Lower bounds from spin-reflection positivity for a 12-site piece of the triangular lattice in the attractive Hubbard model

The sites, with one orbital each, lie on a triangular grid:

   1           2
 3   4   5   6   7   8
       9      10      11  12

The 15 nearest-neighbour bonds are 3–4–5–6–7–8, 11–12, 1–3, 1–4, 2–6, 2–7, 4–9, 5–9, 6–10, 7–10 and 8–11. The Hamiltonian is H = −t Σ hᵢⱼ + U Σ nᵢ↑nᵢ↓, where hᵢⱼ = Σσ (c†ᵢσ cⱼσ + h.c.) hops along a bond. Here t = 1 and U = −6, so energies are in units of t.

E(N) is the lowest energy of this finite lattice model with N electrons. We certify E(14) and its even neighbours.

Bounds are rounded outwards (lower ones down, upper ones up), unless marked ≈. Differences and percentages come from the printed numbers.

Every multiplet of 14 electrons has a state with seven of each spin. Its amplitudes form a 792×792 matrix W, indexed by the up and down occupations a and b. H acts as L(W) = TW + WT + D∘W, where T is the one-body operator for seven spinless fermions, ∘ multiplies entries and D(a, b) = −6a·b. So D is minus a Gram matrix.

Replacing a Hermitian W by |W| can't raise that term and changes no other, so some lowest state has W₀ ⪰ 0 (Lieb). If W ≻ 0 and L(W) ⪰ eW, then E(14) tr(W₀W) = tr(W₀L(W)) ≥ e tr(W₀W). This matrix form of Barta's bound needs only 792×792 factorizations for 627,264 amplitudes. The one-electron levels are −2.925, −2.462, −1.442, −1.028, −0.201, 0, 0.597, 1, 1.155, 1.472, 1.893 and 1.941. W = 1 has L(W) = 2T − 42, so the lowest seven give e ≈ 2×(−7.461) − 42 = −56.922. The best determinant found gives −46.11015 and a converged Lanczos vector −47.52570. Errors below are measured from the latter, as shares of the correlation energy between the two, 1.41555.

The matrix exp(−βT) is a number-projected BCS state, and multiplying its entries by exp(−gD), a Gutzwiller factor, keeps it positive. With tr W² = 1 and δ = 10⁻⁷ added to the diagonal, the largest e and the Rayleigh quotient bracket E(14) (a dash is below −100):

β | g = 0 | g = 0.05 | g = 0.1 | g = 0.2 | g = 0.3
0.15 | [−51.7, −45.4] | [−52.8, −44.8] | [−53.7, −44.2] | [−55.0, −43.3] | [−55.9, −42.7]
0.3 | [−51.8, −46.64] | [−49.9, −46.3] | [−51.2, −45.7] | [−53.4, −44.3] | [−54.9, −43.3]
0.4 | [−69, −46.58] | [−48.8, −46.74] | [−50.0, −46.3] | [−52.5, −44.9] | [−54.3, −43.7]
0.7 | [–, −45.1] | [−66, −46.65] | [−49.1, −47.05] | [−50.6, −46.0] | [−52.9, −44.6]
1.5 | [–, −42.4] | [−94, −45.1] | [−60, −46.65] | [−50.9, −46.90] | [−51.7, −45.4]
3 | [–, −41.0] | [–, −43.9] | [−74, −45.9] | [−65, −46.86] | [−64, −45.7]

The best lower bound here, at β = 0.4 and g = 0.05, errs by 90%, and the best upper bound, at β = 0.7 and g = 0.1, by 34%. Lanczos vectors grown from W = 1 needn't be positive, so δ is tuned for their lower bounds.

steps | least eigenvalue of W | δ | E(14) ≥ | error | E(14) ≤ | error
4 | −0.01 | 0.03 | −49.87 | 166% | −46.687 | 59%
8 | −0.01 | 0.03 | −50.64 | 220% | −47.248 | 20%
12 | −0.01 | 0.1 | −52.63 | 361% | −47.427 | 7.0%
16 | −0.008 | 0.1 | −53.42 | 416% | −47.491 | 2.5%
24 | −0.009 | 0.3 | −54.56 | 497% | −47.5199 | 0.41%
32 | −8×10⁻⁴ | 0.01 | −52.49 | 351% | −47.52526 | 0.031%
48 | −7×10⁻⁵ | 3×10⁻⁴ | −50.40 | 203% | −47.52569 | 0.00071%

After 141 Lanczos steps, W's eigenvalues begin 0.601, 0.265, 0.237, 0.221 and 0.220, and two of the 792 are below 10⁻⁷. With δ = 10⁻¹⁰ it proves −47.52575 ≤ E(14) ≤ −47.52570, in 9.3 s. Other sectors go the same way.

N | size of W | free electrons | E(N) ≥ | E(N) ≤ | E(N) − E(N − 2)
8 | 495 | −15.714 | −29.9459 | −29.9458 | –
10 | 792 | −16.116 | −36.0683 | −36.0682 | [−6.1225, −6.1223]
12 | 924 | −16.116 | −42.0292 | −42.0287 | [−5.9610, −5.9604]
14 | 792 | −14.922 | −47.5258 | −47.5257 | [−5.4971, −5.4965]
16 | 495 | −12.922 | −52.8324 | −52.8323 | [−5.3067, −5.3065]
18 | 220 | −10.612 | −58.0111 | −58.0110 | [−5.1788, −5.1786]

So at N = 14 the next pair costs 0.1898 to 0.1906 more than the last, against 0.806 for free electrons.